Width of the third band of the optical superlattice −3 cos 2x + 5 cos 6x

An atom on the infinite line has H = −d²/dx² + V with V = −3 cos 2x + 5 cos 6x, of period π, in recoil units. Bound the width of band 3, counting the lowest as 1.

Bounds are rounded outwards (lower ones down, upper ones up). Percentages, and bounds on the width for this V, come from the printed numbers.

V is even, so by Floquet theory gap n lies between the levels aₙ and bₙ that grow out of cos nx and sin nx. Band 3 runs from max(a₂, b₂) to min(a₃, b₃), and bounding all four as below shows that these are a₂ and b₃. Subdividing the period proves V ≥ v = −6.58, against −8 from the amplitudes alone.

a₂ is the second level among 1, cos 2x, cos 4x, …, where
V × 1 = −3 cos 2x + 5 cos 6x
V cos 2x = −1.5 + cos 4x + 2.5 cos 8x
V cos 4x = cos 2x − 1.5 cos 6x + 2.5 cos 10x
Twice the mean of f(H − E)g, for f and g up to cos 4x, is the matrix

  [−2E, −3, 0]
  [−3, 4 − E, 1]
  [0, 1, 16 − E]

At E = 4.85 its pivots in Gaussian elimination (exact in sign) are −9.70, 0.0778 and −1.70. As two are negative, min–max gives a₂ < 4.85. On the omitted waves H − E ≥ q² + v − E, where q ≥ 6 is the wave number. So the Schur complement is at least the matrix minus Σ uuᵀ/(q² + v − E), with u each wave's column of couplings. For the lower bound take E = 4.67:

omitted | u | denominator
cos 6x | (5, 0, −1.5) | 36 − 6.58 − 4.67 = 24.75
cos 8x | (0, 2.5, 0) | 64 − 6.58 − 4.67 = 52.75
cos 10x | (0, 0, 2.5) | 100 − 6.58 − 4.67 = 88.75

The entries that change are
(1, 1): −9.34 − 25/24.75 ≈ −10.35010
(1, 3): 0 + 7.5/24.75 ≈ 0.30303
(2, 2): −0.67 − 6.25/52.75 ≈ −0.78848
(3, 3): 11.33 − 2.25/24.75 − 6.25/88.75 ≈ 11.16867

The pivots become −10.4, 0.0811 and 0.915. As only one is negative, a₂ ≥ 4.67.

b₃ is the second level among sin x, sin 3x, sin 5x, …, where
V sin x = 1.5 sin x − 1.5 sin 3x − 2.5 sin 5x + 2.5 sin 7x
V sin 3x = −1.5 sin x − 2.5 sin 3x − 1.5 sin 5x + 2.5 sin 9x
V sin 5x = −2.5 sin x − 1.5 sin 3x − 1.5 sin 7x + 2.5 sin 11x
Up to sin 5x the matrix is

  [2.5 − E, −1.5, −2.5]
  [−1.5, 6.5 − E, −1.5]
  [−2.5, −1.5, 25 − E]

At E = 6.98 its pivots are −4.48, 0.0222 and −0.353. As two are negative, b₃ < 6.98. For the lower bound take E = 6.87:

omitted | u | denominator
sin 7x | (2.5, 0, −1.5) | 49 − 6.58 − 6.87 = 35.55
sin 9x | (0, 2.5, 0) | 81 − 6.58 − 6.87 = 67.55
sin 11x | (0, 0, 2.5) | 121 − 6.58 − 6.87 = 107.55

The entries that change are
(1, 1): −4.37 − 6.25/35.55 ≈ −4.545809
(1, 3): −2.5 + 3.75/35.55 ≈ −2.394515
(2, 2): −0.37 − 6.25/67.55 ≈ −0.462524
(3, 3): 18.13 − 2.25/35.55 − 6.25/107.55 ≈ 18.008596

The pivots become −4.55, 0.0324 and 3.73. As only one is negative, b₃ ≥ 6.87.

So 2.02 ≤ b₃ − a₂ ≤ 2.31. With other numbers of waves in each sector:

waves | a₂ | b₃ | uncertainty/width | time
2 | [4.56, 4.92] | [6.86, 7.01] | 23% | 2 ms
3 | [4.67, 4.85] | [6.87, 6.98] | 13% | 2 ms
4 | [4.693, 4.790] | [6.881, 6.962] | 8.2% | 2 ms
5 | [4.70427, 4.70460] | [6.88803, 6.88825] | 0.025% | 2 ms
6 | [4.70429, 4.70441] | [6.888045, 6.888092] | 0.0076% | 2 ms
7 | [4.704296, 4.704344] | [6.888046, 6.888076] | 0.0036% | 2 ms
8 | [4.70429828, 4.70429833] | [6.88804736, 6.88804742] | 5.0×10⁻⁶% | 3 ms

The width therefore lies in [2.18374903, 2.18374914], about 44% of the free value 9 − 4.

A band's Wannier function is centred on x = 0 if its two edges have the same parity, and on π/2 otherwise (Kohn, Zak). Certified with up to 24 waves, and rounded outwards:

band | bottom | top | centre
1 | a₀ ≥ −1.24 | a₁ ≤ −1.02 | 0
2 | b₁ ≥ 1.54 | b₂ ≤ 2.69 | 0
3 | a₂ ≥ 4.70 | b₃ ≤ 6.89 | π/2
4 | a₃ ≥ 11.36 | a₄ ≤ 15.90 | 0
5 | b₄ ≥ 17.01 | b₅ ≤ 25.18 | 0

Changing one amplitude:

amplitude of cos 6x | width of band 3
−5 | [2.86, 2.87]
0 | [4.34, 4.35]
2.5 | [3.17, 3.18]
5 | [2.18, 2.19]
10 | [0.943, 0.944]
15 | [0.381, 0.382]